Temple and Schur bounds for Cu₄ as an open chain of 4

All 4 sites are Cu²⁺ (s = 1/2). H = Σ J Sᵢ·Sⱼ over 3 bonds (model values, cm⁻¹):
J = 130 on 2–3, 3–4
J = 70 on 1–2
Bound E(S), the lowest energy of total spin S, and find the ground state's spin.

Bounds are rounded outwards (lower ones down, upper ones up), and the squared elements w and the terms of Schur's sum are rounded up. Errors and differences come from the printed numbers.

With S(…) summing spins, H is H₀ = 130 S(2,4)·S₃ plus V = 70 S₁·S₂. If S(2,4) and S(2,3,4) have spins a and b, H₀ has Kambe's levels ε = −65 a(a+1) + 65 b(b+1) − 48.75. Also 70 S₁·S₂ ≥ −70×(1/2)×(1/2 + 1) = −52.5.

By Weyl, a sector's nth level is at least its nth ε − 52.5; ρ is this bound for n = 2. Its first Kambe state has ⟨H⟩ = η ≥ E, where each bond of V adds J × projection factors × the dot product of the groups it joins. V's squared elements w to other states follow from 6j symbols, and only nonzero ones are listed. Temple gives E ≥ η − Σw/(ρ − η) if η < ρ. The Schur complement gives E ≥ L if L < ρ and Σ w/(ε − 52.5 − L) ≤ η − L.

S = 1, 3 multiplets: (a, b) = (1, 1/2) at ε = −130, (0, 1/2) at 0, (1, 3/2) at 65.
  η = −130 + 70×(2/3)×(1/4) = −355/3, between −118.334 and −118.333, and ρ = −52.5.
  To (0, 1/2) at 0: w = 70²×1/48 < 102.1
  To (1, 3/2) at 65: w = 70²×1/18 < 272.3
  Temple: E ≥ −118.334 − 374.4/65.833 ≥ −124.03.
  Schur: L = −121.84 works, as 102.1/69.34 + 272.3/134.34 ≤ 1.473 + 2.027 = 3.5 ≤ 3.506.

S = 0, 2 multiplets: (a, b) = (1, 1/2) at ε = −130, (0, 1/2) at 0.
  η = −130 + 70×(2/3)×(−3/4) = −165, and ρ = −52.5.
  To (0, 1/2) at 0: w = 70²×3/16 = 918.75
  Temple: E ≥ −165 − 918.75/112.5 ≥ −173.17.
  Schur: L = −172.65 works, as 918.75/120.15 ≤ 7.647 ≤ 7.65.

Diagonalization certifies −121.539 ≤ E(1) ≤ −121.538. Errors from that upper end, relative to η − E ≈ −118.333 + 121.538 = 3.205, with Schur and Ritz keeping the lowest Kambe states exactly:
  Weyl: ≥ −182.5 (1902%)
  Temple: ≥ −124.03 (78%)
  1 state: ≥ −121.84 (9.4%), ≤ −118.333 (100%)
  2 states: ≥ −121.96 (13%), ≤ −119.18 (74%)
Schur's bound holds at every size, but need not rise with it.
Second-order perturbation theory, −118.333 − 102.1/130 − 272.3/195 ≈ −120.51, is too high by 32% of η − E.

For other spins Weyl gives E(2) ≥ 12.5 from (1, 3/2). So S = 0 is lowest, by between −121.539 + 165 = 43.461 and −121.538 + 172.65 = 51.112 cm⁻¹.